Masses 1, 5 and 5 with charges 1, 2 and 2 in a 2D trap, at coupling 0.2

In the 2D continuum (ħ = 1), with no exchange symmetry imposed,
H = p₁²/2 + p₂²/10 + p₃²/10 + r₁²/2 + r₂² + r₃² + 0.4/r₁₂ + 0.4/r₁₃ + 0.8/r₂₃.
Bound the lowest energy E.

Final and intermediate bounds are rounded outwards (lower ones down, upper ones up), with their coefficients rounded in the safe direction. Gaps come from the printed bounds.

1. No repulsion. Dropping the positive repulsion leaves independent oscillators, so E ≥ (1 + √10/5 + √10/5) ≥ 2.264.

2. Tangents. By convexity in r², g/r ≥ 3g/(2d) − gr²/(2d³):
d = 1.3: 0.4/r₁₂ ≥ 0.4615 − 0.183r₁₂²/2
d = 1.3: 0.4/r₁₃ ≥ 0.4615 − 0.183r₁₃²/2
d = 1.1: 0.8/r₂₃ ≥ 1.0909 − 0.602r₂₃²/2
The potential is then at least 2.0139 + Σ Kᵢⱼrᵢ·rⱼ/2, with K = [0.634, 0.183, 0.183; 0.183, 1.215, 0.602; 0.183, 0.602, 1.215].

3. A sum of squares. For symmetric B and the mass matrix M, Σ ‖(∇ⱼ + (Br)ⱼ)ψ‖²/(2mⱼ) ≥ 0 says that the kinetic energy plus r·BM⁻¹Br/2 is at least Σ Bᵢᵢ/mᵢ. B = [0.78, 0.13, 0.13; 0.13, 2.35, 0.62; 0.13, 0.62, 2.35] leaves
K − BM⁻¹B = [0.01884, 0.00438, 0.00438; 0.00438, 0.01672, 0.0023; 0.00438, 0.0023, 0.01672],
which is diagonally dominant, hence nonnegative. Dropping it, E ≥ 2.0139 + (0.78 + 2.35/5 + 2.35/5) ≥ 3.733.

4. A Gaussian trial state. In exp(−r·Cr/20), ⟨pᵢ²⟩ = Cᵢᵢ/10, and each Cartesian component has the covariance 5C⁻¹. A component of rᵢⱼ has the variance σ² = 5(C⁻¹ᵢᵢ + C⁻¹ⱼⱼ − 2C⁻¹ᵢⱼ), and ⟨1/rᵢⱼ⟩ = √(π/2)/σ. Take C = [7, 2, 2; 2, 21, 8; 2, 8, 21], whose leading minors are 7, 143, 2535, with C⁻¹ = [377, −26, −26; −26, 143, −52; −26, −52, 143]/2535.
Kinetic energy: 0.05(7 + 21/5 + 21/5) = 0.77
Trap: 5(377 + 2·143 + 2·143)/2535 ≤ 1.8718
Repulsion: √(253.5π)·(0.4/√572 + 0.4/√572 + 0.8/√390) ≤ 2.0872
So E ≤ 0.77 + 1.8718 + 2.0872 = 4.729.

Result: 3.733 ≤ E ≤ 4.729. The gap is 40.4% of the trial energy's rise above step 1, 2.465.

Second case. With no exchange symmetry imposed,
H = p₁²/2 + p₂²/10 + p₃²/10 + r₁²/2 + r₂² + r₃² + 1/r₁₂ + 1/r₁₃ + 2/r₂₃.

1. No repulsion. As in the last case.

2. Tangents. By convexity in r², g/r ≥ 3g/(2d) − gr²/(2d³):
d = 1.6: 1/r₁₂ ≥ 0.9375 − 0.245r₁₂²/2
d = 1.6: 1/r₁₃ ≥ 0.9375 − 0.245r₁₃²/2
d = 1.4: 2/r₂₃ ≥ 2.1428 − 0.729r₂₃²/2
The potential is then at least 4.0178 + Σ Kᵢⱼrᵢ·rⱼ/2, with K = [0.51, 0.245, 0.245; 0.245, 1.026, 0.729; 0.245, 0.729, 1.026].

3. A sum of squares. B = [0.7, 0.19, 0.19; 0.19, 2.05, 0.84; 0.19, 0.84, 2.05] leaves
K − BM⁻¹B = [0.00556, 0.00218, 0.00218; 0.00218, 0.00828, 0.0041; 0.00218, 0.0041, 0.00828],
which is diagonally dominant, hence nonnegative. Dropping it, E ≥ 4.0178 + (0.7 + 2.05/5 + 2.05/5) ≥ 5.537.

4. A Gaussian trial state. Take C = [6, 3, 3; 3, 18, 10; 3, 10, 18], whose leading minors are 6, 99, 1200, with C⁻¹ = [224, −24, −24; −24, 99, −51; −24, −51, 99]/1200.
Kinetic energy: 0.05(6 + 18/5 + 18/5) = 0.66
Trap: 5(224 + 2·99 + 2·99)/1200 ≤ 2.5834
Repulsion: √(120π)·(1/√371 + 1/√371 + 2/√300) ≤ 4.2581
So E ≤ 0.66 + 2.5834 + 4.2581 ≤ 7.502.

Result: 5.537 ≤ E ≤ 7.502. The gap is 37.5% of the trial energy's rise above step 1, 5.238.

Third case. With no exchange symmetry imposed,
H = p₁²/2 + p₂²/10 + p₃²/10 + r₁²/2 + r₂² + r₃² + 2/r₁₂ + 2/r₁₃ + 4/r₂₃.

1. No repulsion. As in the last case.

2. Tangents. By convexity in r², g/r ≥ 3g/(2d) − gr²/(2d³):
d = 1.8: 2/r₁₂ ≥ 1.6666 − 0.343r₁₂²/2
d = 1.8: 2/r₁₃ ≥ 1.6666 − 0.343r₁₃²/2
d = 1.72: 4/r₂₃ ≥ 3.4883 − 0.787r₂₃²/2
The potential is then at least 6.8215 + Σ Kᵢⱼrᵢ·rⱼ/2, with K = [0.314, 0.343, 0.343; 0.343, 0.87, 0.787; 0.343, 0.787, 0.87].

3. A sum of squares. B = [0.51, 0.33, 0.33; 0.33, 1.65, 1.03; 0.33, 1.03, 1.65] leaves
K − BM⁻¹B = [0.01034, −0.00218, −0.00218; −0.00218, 0.00442, −0.0017; −0.00218, −0.0017, 0.00442],
which is diagonally dominant, hence nonnegative. Dropping it, E ≥ 6.8215 + (0.51 + 1.65/5 + 1.65/5) ≥ 7.991.

4. A Gaussian trial state. Take C = [5, 3, 4; 3, 17, 11; 4, 11, 15], whose leading minors are 5, 76, 527, with C⁻¹ = [134, −1, −35; −1, 59, −43; −35, −43, 76]/527.
Kinetic energy: 0.05(5 + 17/5 + 15/5) = 0.57
Trap: 5(134 + 2·59 + 2·76)/527 ≤ 3.8331
Repulsion: √(52.7π)·(2/√195 + 2/√280 + 4/√221) ≤ 6.8430
So E ≤ 0.57 + 3.8331 + 6.8430 ≤ 11.247.

Result: 7.991 ≤ E ≤ 11.247. The gap is 36.2% of the trial energy's rise above step 1, 8.983.